Forces and potentials from energy bounds for ¹Σg⁺, ³Σu⁺ and ¹Σu⁺ in He₂H₂⁴⁺ (line with spacings R, 3R/2 and R, R = 1.5 bohr)

Two electrons move in the continuum around fixed nuclei: He(1), H(1), H(2) and He(2) lie on a line in that order, with spacings R, 3R/2 and R, where R = 1.5. In atomic units Ĥ = h₁ + h₂ + 1/r₁₂, with h = −∇²/2 − 2/r_He(1) − 1/r_H(1) − 1/r_H(2) − 2/r_He(2). Energies omit the nuclear repulsion, 2·2/1.5 + 1/2.25 + 2·2/3.75 + 4/5.25 ≈ 4.940. The point group is D∞h, of whose rotations about the z axis only multiples of 45° are used to sort the states. In each of the sectors ¹Σg⁺ (totally symmetric), ³Σu⁺ (transforming like z) and ¹Σu⁺, the levels are E₀ ≤ E₁ ≤ …, with each multiplet counted once. What does an enclosure of E₀ prove about the exact state?

Bounds are rounded outwards (lower ones and ρ down, upper ones up), and the factor 2λ + 2c − s is rounded up. Relative widths come from the printed numbers.

Certified lower bounds on the levels of h include −3.382 (1σg), −3.370 (1σu), −2.475 (2σg) and −2.085 (2σu). Their sums bound the levels of Ĥ, as the repulsion is positive. Bazley's projection, 1/r₁₂ ≥ (Q r₁₂ Q)⁻¹ with Q spanned by the pairs of 34 orbitals, restores part of it:

sector | some low configurations without repulsion | Bazley's E₀ ≥ | Bazley's E₁ ≥
¹Σg⁺ | (1σg)² −6.764, (1σu)² −6.740, 1σg 2σg −5.857 | −6.543 | −5.803
³Σu⁺ | 1σg 1σu −6.752, 1σu 2σg −5.845, 1σg 2σu −5.467 | −6.542 | −5.480
¹Σu⁺ | 1σg 1σu −6.752, 1σu 2σg −5.845, 1σg 2σu −5.467 | −5.805 | −5.435

A normalized ψ of K correlated Gaussians has λ = ⟨Ĥ⟩ and r = (Ĥ − λ)ψ. Even with half its kinetic energy, h is certified to stay above −6.9. So with T the electrons' kinetic energy and any s > 0, Ĥ + c ≥ (T + s)/2 for c = 13.8 + s/2. Given ρ ≤ E₁ and μ ≥ ⟨r|(Ĥ + c)⁻¹|r⟩, the weighted Temple inequality bounds λ − E₀ by ε = μ(ρ + c)/(ρ − λ). Where Bazley's bound on E₀ is closer, ε is the distance to that. The part χ of ψ orthogonal to the exact state lies above ρ and has ⟨χ|Ĥ − E₀|χ⟩ ≤ ε, so ‖χ‖² ≤ b = ε/(ρ − λ) and ⟨χ|T|χ⟩ ≤ τ = 2ε + (2λ + 2c − s)b. By hydrogen's inequality ⟨χ|1/r|χ⟩ ≤ ‖χ‖‖∇χ‖, its 1/r₁₂ is at most √(bτ), and its Σ1/r over both electrons twice that. For an operator A ≥ 0, √⟨A⟩ obeys the triangle inequality, so the exact mean lies between the two values (√⟨ψ|A|ψ⟩ ± √⟨χ|A|χ⟩)², once the larger is divided by 1 − b. Each step is rounded outwards, with μ covering the rounding of λ, and each ± has one more unit in its last digit for the rounding of the root before it.

¹Σg⁺ has ρ = −5.803, s = 5 and c = 16.3. Some smaller bases give:

K | λ | μ | ε | b | τ | √(T in ψ) ± √τ | exact T
32 | −6.53962 | 0.000426 | 0.00338 | 0.00459 | 0.0735 | 1.956 ± 0.273 | [2.8, 5.0]
64 | −6.539794 | 4.74×10⁻⁵ | 0.000676 | 0.000918 | 0.0147 | 1.956 ± 0.123 | [3.35, 4.33]
128 | −6.5398120 | 3.19×10⁻⁶ | 0.0000455 | 6.18×10⁻⁵ | 0.000989 | 1.9557 ± 0.0316 | [3.70, 3.95]

At K = 256 (68 s), λ = −6.53981308 and μ = 4.96×10⁻⁷. Rounding up, ε = 0.00000707, b = 0.00000707/0.73681308 = 9.60×10⁻⁶, τ = 2·0.00000707 + 14.53·9.60×10⁻⁶ = 0.000154 and √(bτ) = 3.85×10⁻⁵.

A | mean in ψ | its root ± √(bound in χ) | exact mean | relative width
T | 3.82482 | 1.9557 ± 0.0126 | [3.775, 3.875] | 2.6%
1/r₁₂ | 0.208923 | 0.45708 ± 0.00622 | [0.203, 0.215] | 5.7%
Σ1/r_He(1) | 2.109385 | 1.45237 ± 0.00879 | [2.083, 2.136] | 2.5%
Σ1/r_H(1) | 1.068005 | 1.03344 ± 0.00879 | [1.049, 1.087] | 3.6%

³Σu⁺ has ρ = −5.48, s = 5 and c = 16.3. Some smaller bases give:

K | λ | μ | ε | b | τ | √(T in ψ) ± √τ | exact T
32 | −6.53948 | 0.000334 | 0.00252 | 0.00238 | 0.0397 | 1.956 ± 0.201 | [3.0, 4.7]
64 | −6.539618 | 3.52×10⁻⁵ | 0.000360 | 0.000340 | 0.00567 | 1.9564 ± 0.0754 | [3.53, 4.13]
128 | −6.5396311 | 2.15×10⁻⁶ | 0.0000220 | 2.08×10⁻⁵ | 0.000347 | 1.9564 ± 0.0188 | [3.75, 3.91]

At K = 256 (71 s), λ = −6.53963193 and μ = 2.85×10⁻⁷. Rounding up, ε = 0.00000292, b = 0.00000292/1.05963193 = 2.76×10⁻⁶, τ = 2·0.00000292 + 14.53·2.76×10⁻⁶ = 4.60×10⁻⁵ and √(bτ) = 1.13×10⁻⁵.

A | mean in ψ | its root ± √(bound in χ) | exact mean | relative width
T | 3.827384 | 1.95637 ± 0.00680 | [3.800, 3.855] | 1.4%
1/r₁₂ | 0.208676 | 0.45681 ± 0.00338 | [0.2055, 0.2118] | 3.0%
Σ1/r_He(1) | 2.110133 | 1.45263 ± 0.00477 | [2.096, 2.125] | 1.4%
Σ1/r_H(1) | 1.067580 | 1.03324 ± 0.00477 | [1.057, 1.078] | 2.0%

¹Σu⁺ has ρ = −5.435, s = 5 and c = 16.3. Some smaller bases give:

K | λ | μ | ε | b | τ | √(T in ψ) ± √τ | exact T
64 | −5.7472 | 0.000379 | 0.0132 | 0.0423 | 0.708 | 1.673 ± 0.843 | [0.6, 6.7]
128 | −5.74738 | 3.05×10⁻⁵ | 0.00107 | 0.00343 | 0.0574 | 1.673 ± 0.241 | [2.0, 3.7]

At K = 256 (67 s), λ = −5.747391 and μ = 3.11×10⁻⁶. Rounding up, ε = 0.000109, b = 0.000109/0.312391 = 0.000349, τ = 2·0.000109 + 16.11·0.000349 = 0.00585 and √(bτ) = 0.00143.

A | mean in ψ | its root ± √(bound in χ) | exact mean | relative width
T | 2.79790 | 1.6727 ± 0.0766 | [2.54, 3.07] | 19%
1/r₁₂ | 0.80478 | 0.8971 ± 0.0380 | [0.73, 0.88] | 19%
Σ1/r_He(1) | 1.73269 | 1.3163 ± 0.0536 | [1.59, 1.88] | 17%
Σ1/r_H(1) | 1.20966 | 1.0998 ± 0.0536 | [1.09, 1.34] | 21%

The total energy E is E₀ ∈ [λ − ε, λ] plus the centres' own [4.9396, 4.9397]. The virial theorem gives the force on a uniform stretch, −R dE/dR = E + ⟨T⟩:

state | E | E + ⟨T⟩ | dE/dR | the frame tends to
¹Σg⁺ | [−1.6003, −1.6001] | [2.1747, 2.2749] | [−1.517, −1.449] | expand
³Σu⁺ | [−1.6001, −1.5999] | [2.1999, 2.2551] | [−1.504, −1.466] | expand
¹Σu⁺ | [−0.8079, −0.8076] | [1.7321, 2.2624] | [−1.51, −1.15] | expand

The exact means are ordered (with overlapping ones in braces) as follows.
T: ¹Σu⁺ < {¹Σg⁺, ³Σu⁺}
1/r₁₂: {¹Σg⁺, ³Σu⁺} < ¹Σu⁺
Σ1/r_He(1): ¹Σu⁺ < {¹Σg⁺, ³Σu⁺}
Σ1/r_H(1): {¹Σg⁺, ³Σu⁺} < ¹Σu⁺